4-state Potts model on the diamond lattice, with J₁, J₂, J₃, J₄ and J₅

The infinite diamond lattice has sites (0,0,0), (1,1,1), repeated with periods (2,2,0), (2,0,2) and (0,2,2), with metric R² = x² + y² + z². Each site has one of 4 colours s, and H = Σ J δ(sᵢ, sⱼ), counting each pair once, with couplings labelled by symmetry class.

class | R² | example | pairs per site
1 | 3 | (0,0,0) to (1,1,1) | 2
2 | 8 | (0,0,0) to (2,2,0) | 6
3 | 11 | (0,0,0) to (−3,1,1) | 6
4 | 16 | (0,0,0) to (4,0,0) | 3
5 | 19 | (0,0,0) to (3,3,1) | 6

Bound the ground-state energy per site, E₀, for (J₁, J₂, J₃, J₄, J₅) = (12, 10, 2, −1, 1), (2, 1, 1, −1, 1) and (−10, 5, 6, 6, 7).

With spatial averages P = ⟨δ(sᵢ, sⱼ)⟩, the energy per site is E = 2J₁P₁ + 6J₂P₂ + 6J₃P₃ + 3J₄P₄ + 6J₅P₅. An inequality that holds in every state of a small cluster can be averaged over all the cluster's symmetry images. That makes it a linear constraint on these moments in any configuration, periodic or not. Below, a, b, c, … are the values on a cluster's sites, in order, and brackets give the classes of their pairs. Each step adds a constraint that the last optimum violates, and minimizes E again. The steps were picked from a wider search, with the final certificate known.

For (12, 10, 2, −1, 1), E = 24P₁ + 60P₂ + 12P₃ − 3P₄ + 6P₅. Term by term, E ≥ −3 at the moments (P₁, P₂, P₃, P₄, P₅) = (0, 0, 0, 1, 0).
On the centred tetrahedron a (0,0,0), b (2,2,0), c (1,1,1), d (2,0,2), e (0,2,2) [ac, bc, cd, ce in class 1; ab, ad, ae, bd, be, de in 2], unit weights give ⟨Σ N²⟩ = 5 + 8P₁ + 12P₂ ≥ 4+1+1+1, or L₁ = −1 + 4P₁ + 6P₂ ≥ 0. Here N is the total weight of the sites of one colour, and 4 integers with a given sum have the least Σ N² when as equal as possible. It was −1 at the last optimum; now linear programming gives E ≥ 3 at (1/4, 0, 0, 1, 0).
On the 5-site cluster a (0,0,0), b (−2,2,0), c (1,1,1), d (−2,0,2), e (0,2,2) [ac, ce in 1; ab, ad, ae, bd, be, de in 2; bc, cd in 3], unit weights give ⟨Σ N²⟩ = 5 + 4P₁ + 12P₂ + 4P₃ ≥ 4+1+1+1, or L₂ = −1 + 2P₁ + 6P₂ + 2P₃ ≥ 0. It was −1/2; now E ≥ 6 at (1/4, 0, 1/4, 1, 0).
On a (1,−1,−1), b (0,0,0), c (−2,2,0), d (−2,0,2), e (0,2,2) [ab in 1; bc, bd, be, cd, ce, de in 2; ac, ad, ae in 5], unit weights give ⟨Σ N²⟩ = 5 + 2P₁ + 12P₂ + 6P₅ ≥ 4+1+1+1, or L₃ = −1 + P₁ + 6P₂ + 3P₅ ≥ 0. It was −3/4; now E ≥ 7 at (0, 1/6, 0, 1, 0).
On a (3,1,−1), b (2,−2,0), c (0,0,0), d (1,1,1), e (2,0,2) [cd, de in 1; ad, bc, be, ce in 2; ab, ac, ae, bd in 3], unit weights give ⟨Σ N²⟩ = 5 + 4P₁ + 8P₂ + 8P₃ ≥ 4+1+1+1, or L₄ = −1 + 2P₁ + 4P₂ + 4P₃ ≥ 0. It was −1/3; now E ≥ 36/5 at (1/10, 1/10, 1/10, 1, 1/10).
On a (1,−1,−1), b (0,0,0), c (−2,2,0), d (1,1,1), e (−2,0,2), f (0,2,2) [ab, bd, df in 1; ad, bc, be, bf, ce, cf, ef in 2; cd, de in 3; ac, ae, af in 5], unit weights give ⟨Σ N²⟩ = 6 + 6P₁ + 14P₂ + 4P₃ + 6P₅ ≥ 4+4+1+1, or L₅ = −2 + 3P₁ + 7P₂ + 2P₃ + 3P₅ ≥ 0. It was −1/2; now E ≥ 15/2 at (1/4, 0, 1/4, 1, 1/4).
The certificate is E − 15/2 = (5/2)L₁ + 4L₂ + 2L₅ + 7P₂ + 3(1 − P₄), in which no term is negative. From above, a search of periodic cells suggests colour 1 at (0,0,0), (1,3,3); colour 2 at (1,1,1), (0,2,2); colour 3 at (2,2,0), (3,1,3); otherwise colour 4, with periods (4,0,0), (0,4,0), (0,0,4) (8-site cell). Per cell 4 of 16, 0 of 48, 12 of 48, 24 of 24 and 12 of 48 pairs are alike, which matches the optimum, so E₀ = 15/2.
Relative to the ordering energy (a uniformly random configuration’s energy minus this one’s), 99/4 − 15/2 = 69/4, the gap went 61%, 26%, 8.7%, 2.9%, 1.7%, 0, and dropping one constraint reopens it to 14% (L₁), 5.8% (L₂) or 1.7% (L₅). For general couplings the multipliers are (J₁ − 3J₃ − J₅)/2 on L₁, 3J₃ − 2J₅ on L₂, 2J₅ on L₅, 6J₂ + J₅ − 3J₁ − 9J₃ on P₂ and −3J₄ on (1 − P₄). Varying J₂ alone, the proof holds for J₂ ≥ 53/6.

For (2, 1, 1, −1, 1), E = 4P₁ + 6P₂ + 6P₃ − 3P₄ + 6P₅. With L₁ to L₅, E ≥ −9/7 at (0, 2/7, 0, 1, 0).
On the octahedron a (1,−1,−1), b (2,−2,0), c (0,0,0), d (3,−1,1), e (1,1,1), f (2,0,2) [ab, ac, bd, ce, df, ef in 1; ad, ae, bc, bf, cf, de in 2; af, be, cd in 3], unit weights give ⟨Σ N²⟩ = 6 + 12P₁ + 12P₂ + 6P₃ ≥ 4+4+1+1, or L₆ = −2 + 6P₁ + 6P₂ + 3P₃ ≥ 0. It was −2/7; now E ≥ −7/6 at (1/12, 1/4, 0, 1, 0).
On (0,0,0), (4,0,0), (1,1,1) [ac in 1; bc in 3; ab in 4], weights −1, 1, 1 give ⟨Σ N²⟩ = 3 − 2P₁ + 2P₃ − 2P₄ ≥ 1, or L₇ = 1 − P₁ + P₃ − P₄ ≥ 0. It was −1/12; now E ≥ −1 at (0, 1/3, 0, 1, 0).
The certificate is E + 1 = L₆ + 2L₇ + P₃ + (1 − P₄) + 6P₅. Take colour 1 where y ≡ 1 mod 4; colour 2 for 0; colour 3 for 2; otherwise colour 4 (4-site cell). Per cell 0 of 8, 8 of 24, 0 of 24, 12 of 12 and 0 of 24 pairs are alike, which matches the optimum, so E₀ = −1.
Relative to the ordering energy, 19/4 + 1 = 23/4, the gap went 5.0%, 2.9%, 0, and dropping one constraint reopens it to 5.0% (L₆) or 2.9% (L₇). The simpler choice of colour 1 where x ≡ 1 mod 2; otherwise colour 2 (2-site cell) has moments (0, 1, 0, 1, 0), so the certificate's nonzero term is L₆ = 4, and it lies 4 above the lower bound.

For (−10, 5, 6, 6, 7), E = −20P₁ + 30P₂ + 36P₃ + 18P₄ + 42P₅. With L₁ to L₇, E ≥ −20 at (1, 0, 0, 0, 0).
On (0,0,0), (2,2,0), (1,1,1) [ac, bc in 1; ab in 2], weights 1, 1, −1 give ⟨Σ N²⟩ = 3 − 4P₁ + 2P₂ ≥ 1, or L₈ = 1 − 2P₁ + P₂ ≥ 0. It was −1; now E ≥ −110/13 at (7/13, 1/13, 0, 0, 0).
On the tetrahedron a (0,0,0), b (2,2,0), c (1,1,1), d (2,0,2) [ac, bc, cd in 1; ab, ad, bd in 2], weights 1, 1, −1, 1 give ⟨Σ N²⟩ = 4 − 6P₁ + 6P₂ ≥ 1+1, or L₉ = 1 − 3P₁ + 3P₂ ≥ 0. It was −5/13; now E ≥ −17/3 at (13/30, 1/10, 0, 0, 0).
On a (2,−2,0), b (0,0,0), c (4,0,0), d (2,2,0), e (1,−1,3), f (3,1,3) [ab, ac, bd, cd, ef in 2; ae, be, cf, df in 3; ad, bc in 4; af, bf, ce, de in 5], unit weights give ⟨Σ N²⟩ = 6 + 10P₂ + 8P₃ + 4P₄ + 8P₅ ≥ 4+4+1+1, or L₁₀ = −2 + 5P₂ + 4P₃ + 2P₄ + 4P₅ ≥ 0. It was −3/2; now E ≥ −2 at (7/10, 2/5, 0, 0, 0).
On a (2,0,−2), b (1,3,−1), c (0,0,0), d (4,0,0), e (2,2,0), f (3,3,1), g (2,0,2) [be, ef in 1; ac, ad, ae, bf, ce, cg, de, dg, eg in 2; ab, bc, df, fg in 3; ag, cd in 4; af, bd, bg, cf in 5], weights 1, 1, 1, 1, −1, 1, 1 give ⟨Σ N²⟩ = 7 − 4P₁ + 2P₂ + 8P₃ + 4P₄ + 8P₅ ≥ 4+1+1+1, or L₁₁ = −2P₁ + P₂ + 4P₃ + 2P₄ + 4P₅ ≥ 0. It was −1; now E ≥ 32/9 at (5/9, 2/9, 0, 4/9, 0).
On a (1,−1,−1), b (−1,1,−1), c (0,0,0), d (2,2,0), e (−1,−1,1), f (1,1,1), g (2,0,2), k (0,2,2), with [ab] for δ(a, b), add these lines, whose means follow the arrows:
  −2([ac] + [bc] + [ce] + [df] + [fg] + [fk]) − 6[cf] → −18P₁
  [ab] + [ae] + [af] + [be] + [bf] + [cd] + [cg] + [ck] + [dg] + [dk] + [ef] + [gk] → 12P₂
  [ad] + [ag] + [bd] + [bk] + [eg] + [ek] → 6P₃
  [ak] + [bg] + [de] → 3P₅
Over 4⁸ states the least sum is −6, so L₁₂ = 2 − 6P₁ + 4P₂ + 2P₃ + P₅ ≥ 0. It was −4/9, but (5/9, 2/9, 2/9, 0, 0) still reaches 32/9.
On a (2,0,−2), b (1,−1,−1), c (3,1,−1), d (2,−2,0), e (0,0,0), f (4,0,0), g (2,2,0), k (3,−1,1), l (1,1,1), m (2,0,2) [ab, ac, bd, be, cf, cg, dk, el, fk, gl, km, lm in 1; ad, ae, af, ag, bc, bk, bl, ck, cl, de, df, dm, eg, em, fg, fm, gm, kl in 2; ak, al, bf, bg, bm, cd, ce, cm, dl, ek, fl, gk in 3; am, dg, ef in 4], weights 1, −1, −1, 1, 1, 1, 1, −1, −1, 1 give ⟨Σ N²⟩ = 10 − 24P₁ + 36P₂ − 24P₃ + 6P₄ ≥ 1+1, or L₁₃ = 4 − 12P₁ + 18P₂ − 12P₃ + 3P₄ ≥ 0. It was −4/3; now E ≥ 1336/357 at (193/357, 82/357, 58/357, 12/119, 0).
The certificate is E − 1336/357 = (58/17)L₁₀ + (640/119)L₁₁ + (150/119)L₁₂ + (50/357)L₁₃ + (664/119)P₅. Take colour 1 at (3,1,−1), (1,3,−1), (0,0,0), (2,2,0), (−1,−1,1), (1,1,1), (0,−2,2), (−2,0,2); colour 2 at (0,2,−2), (−1,1,−1), (4,0,0), (3,−1,1), (2,4,2), (1,3,3), (2,2,4), (1,1,5); colour 3 at (2,0,−2), (1,−1,−1), (2,−2,0), (0,4,0), (−1,3,1), (1,5,1), (0,2,2), (−1,1,3); otherwise colour 4, with periods (4,4,4), (4,−4,4), (−4,4,4) (32-site cell). Per cell 36 of 64, 48 of 192, 28 of 192, 0 of 96 and 28 of 192 pairs are alike, and the moments are (9/16, 1/4, 7/48, 0, 7/48), so 1336/357 ≤ E₀ ≤ 61/8. The gap, (58/17)·(5/12) + (640/119)·(7/24) + (150/119)·(1/16) + (664/119)·(7/48) = 11089/2856, comes from L₁₀ = 5/12, L₁₁ = 7/24, L₁₂ = 1/16 and P₅ = 7/48. The search did not close it.
Relative to the ordering energy, 53/2 − 61/8 = 151/8, the gap went 146%, 85%, 70%, 51%, 22%, 22%, 21%, and dropping one constraint widens it to 35% (L₁₀), 40% (L₁₁), 22% (L₁₂) or 22% (L₁₃). The simpler choice of colour 1 at (1,3,−1), (0,0,0), (2,2,0), (1,1,1); colour 2 at (0,2,−2), (1,3,3), (0,0,4), (1,1,5); colour 3 at (0,4,0), (−1,3,1), (1,5,1), (0,2,2); otherwise colour 4, with periods (2,4,−2), (−2,4,2), (2,0,6) (16-site cell) has moments (1/2, 1/6, 1/12, 0, 1/4), so the certificate's nonzero terms are L₁₀ = 1/6, L₁₁ = 1/2, L₁₂ = 1/12 and P₅ = 1/4, and it lies (58/17)·(1/6) + (640/119)·(1/2) + (150/119)·(1/12) + (664/119)·(1/4) = 3397/714 above the lower bound.

The searches whose results were kept took 1 s.